Completing the square for a well between two plateaus

(a) A particle on the line has H = −d²/dx² + V with V = 2 tanh⁴x + 12 tanh²x + 4 tanh x (ħ²/2m = 1). E₀ is its lowest energy. Bound E₀ from below by factorizing H, and from above by a trial state.
(b) As in (a), with V = 4 tanh⁴x + 12 tanh²x + 4 tanh x.
(c) As in (a), with V = 9 tanh⁴x + 12 tanh²x + 4 tanh x.

Bounds are rounded outwards (lower ones down, upper ones up). Gaps, and the percentages by which bounds miss, come from the rounded numbers as printed.

(a) Put t = tanh x ∈ (−1, 1), so that t′ = 1 − t² and V = 2t⁴ + 12t² + 4t, which tends to 10 on the left and 18 on the right.

For real W(x), integrating ‖ψ′ + Wψ‖² by parts gives H = A†A + U, with A = d/dx + W and U = V + W′ − W². As A†A ≥ 0, E₀ ≥ inf U, and a number lies under U if the difference can be written with no negative term.

With W = at, U = 2t⁴ + (−a² − a + 12)t² + 4t + a, and inf U is largest near a = 2.36. For W = 2t,
  W′ = 2 − 2t² and W² = 4t²
  U = 2t⁴ + 6t² + 4t + 2
  U − 4/3 = 2t⁴ + 6t² + 4t + 2/3 = 6(t + 1/3)² + 2t⁴ ≥ 0
so E₀ ≥ 4/3 > 1.3333.

With W = bt + a, U = 2t⁴ + (−b² − b + 12)t² + (4 − 2ab)t + b − a², and inf U is largest near a = 0.645 and b = 3.10. For W = 123t/40 + 13/20,
  W′ = 123/40 − 123t²/40 and W² = 15129t²/1600 + 1599t/400 + 169/400
  U = 2t⁴ − 849t²/1600 + t/400 + 1061/400
  U − 261/100 = 2t⁴ − 849t²/1600 + t/400 + 17/400 = (t + 3/8)²[2(t − 3/8)² + 1/1600] + t²/32 + (13t/6400 + 293/102400) ≥ 0
so E₀ ≥ 261/100 = 2.61.

Upper bound. The mean energy of any trial state is at least E₀. Take ψ = φ = e^(−5x/8) (sech x)^(25/8), so that ψ′/φ = −25t/8 − 5/8. Averaging over the normalized φ², (n + 25/4)⟨tⁿ⁺¹⟩ = n⟨tⁿ⁻¹⟩ − (5/4)⟨tⁿ⟩, so ⟨t⟩ = −1/5, ⟨t²⟩ = 5/29 and ⟨t⁴⟩ = 779/11803. Then
  kinetic = ⟨625t²/64 + 125t/32 + 25/64⟩ = 3125/1856 − 25/32 + 25/64 = 75/58
  potential = ⟨2t⁴ + 12t² + 4t⟩ = 1558/11803 + 60/29 − 4/5 = 82678/59015
and E₀ ≤ 75/58 + 82678/59015 < 2.6941.

So 2.6100 ≤ E₀ ≤ 2.6941, a gap of 2.8% of the zero-point energy (3.02). Numerically (uncertified) E₀ ≈ 2.69300. On the same scale the lower bounds 1.3333 and 2.6100 miss it by 45% and 2.7%, and the upper by 0.036%. In the numerical state, and for the last W, ⟨A†A⟩ makes up 4% of E₀ − 261/100 and ⟨U − 261/100⟩ the other 96%.

(b) Put t = tanh x ∈ (−1, 1), so that t′ = 1 − t² and V = 4t⁴ + 12t² + 4t, which tends to 12 on the left and 20 on the right.

With W = at, U = 4t⁴ + (−a² − a + 12)t² + 4t + a, and inf U is largest near a = 2.46. For W = 2t,
  W′ = 2 − 2t² and W² = 4t²
  U = 4t⁴ + 6t² + 4t + 2
  U − 4/3 = 4t⁴ + 6t² + 4t + 2/3 = 6(t + 1/3)² + 4t⁴ ≥ 0
so E₀ ≥ 4/3 > 1.3333.

With W = bt + a, U = 4t⁴ + (−b² − b + 12)t² + (4 − 2ab)t + b − a², and inf U is largest near a = 0.627 and b = 3.19. For W = 19t/6 + 19/30,
  W′ = 19/6 − 19t²/6 and W² = 361t²/36 + 361t/90 + 361/900
  U = 4t⁴ − 43t²/36 − t/90 + 2489/900
  U − 8/3 = 4t⁴ − 43t²/36 − t/90 + 89/900 = 4(t² − 3/20)² + (1/180)(t − 1)² + 1/300 ≥ 0
so E₀ ≥ 8/3 > 2.6666.

Upper bound. Take ψ = φ = e^(−3x/5) (sech x)^(17/5), so that ψ′/φ = −17t/5 − 3/5. Averaging over the normalized φ², (n + 34/5)⟨tⁿ⁺¹⟩ = n⟨tⁿ⁻¹⟩ − (6/5)⟨tⁿ⟩, so ⟨t⟩ = −3/17, ⟨t²⟩ = 103/663 and ⟨t⁴⟩ = 937/17017. Then
  kinetic = ⟨289t²/25 + 102t/25 + 9/25⟩ = 1751/975 − 18/25 + 9/25 = 56/39
  potential = ⟨4t⁴ + 12t² + 4t⟩ = 3748/17017 + 412/221 − 12/17 = 1380/1001
and E₀ ≤ 56/39 + 1380/1001 = 8452/3003 < 2.8146.

So 2.6666 ≤ E₀ ≤ 2.8146, a gap of 4.7% of the zero-point energy (3.14). Numerically (uncertified) E₀ ≈ 2.81246. On the same scale the lower bounds 1.3333 and 2.6666 miss it by 47% and 4.6%, and the upper by 0.068%. In the numerical state, and for the last W, ⟨A†A⟩ makes up 6% of E₀ − 8/3 and ⟨U − 8/3⟩ the other 94%.

(c) Put t = tanh x ∈ (−1, 1), so that t′ = 1 − t² and V = 9t⁴ + 12t² + 4t, which tends to 17 on the left and 25 on the right.

With W = at, U = 9t⁴ + (−a² − a + 12)t² + 4t + a, and inf U is largest near a = 2.67. For W = 3t,
  W′ = 3 − 3t² and W² = 9t²
  U = 9t⁴ + 4t + 3
  U − 3/2 = 9t⁴ + 4t + 3/2 = 9(t² − 1/4)² + (9/2)(t + 4/9)² + 7/144 ≥ 0
so E₀ ≥ 3/2 = 1.5.

With W = bt + a, U = 9t⁴ + (−b² − b + 12)t² + (4 − 2ab)t + b − a², and inf U is largest near a = 0.592 and b = 3.38. For W = 33t/10 + 3/5,
  W′ = 33/10 − 33t²/10 and W² = 1089t²/100 + 99t/25 + 9/25
  U = 9t⁴ − 219t²/100 + t/25 + 147/50
  U − 111/40 = 9t⁴ − 219t²/100 + t/25 + 33/200 = 9(t² − 1/8)² + (3/50)(t + 1/3)² + 17/960 ≥ 0
so E₀ ≥ 111/40 = 2.775.

Upper bound. Take ψ = φ = e^(−x/2) (sech x)^(11/3), so that ψ′/φ = −11t/3 − 1/2. Averaging over the normalized φ², (n + 22/3)⟨tⁿ⁺¹⟩ = n⟨tⁿ⁻¹⟩ − ⟨tⁿ⟩, so ⟨t⟩ = −3/22, ⟨t²⟩ = 3/22 and ⟨t⁴⟩ = 27/616. Then
  kinetic = ⟨121t²/9 + 11t/3 + 1/4⟩ = 11/6 − 1/2 + 1/4 = 19/12
  potential = ⟨9t⁴ + 12t² + 4t⟩ = 243/616 + 18/11 − 6/11 = 915/616
and E₀ ≤ 19/12 + 915/616 = 5671/1848 < 3.069.

So 2.775 ≤ E₀ ≤ 3.069, a gap of 8.7% of the zero-point energy (3.39). Numerically (uncertified) E₀ ≈ 3.0615. On the same scale the lower bounds 1.500 and 2.775 miss it by 46% and 8.5%, and the upper by 0.22%. In the numerical state, and for the last W, ⟨A†A⟩ makes up 11% of E₀ − 111/40 and ⟨U − 111/40⟩ the other 89%.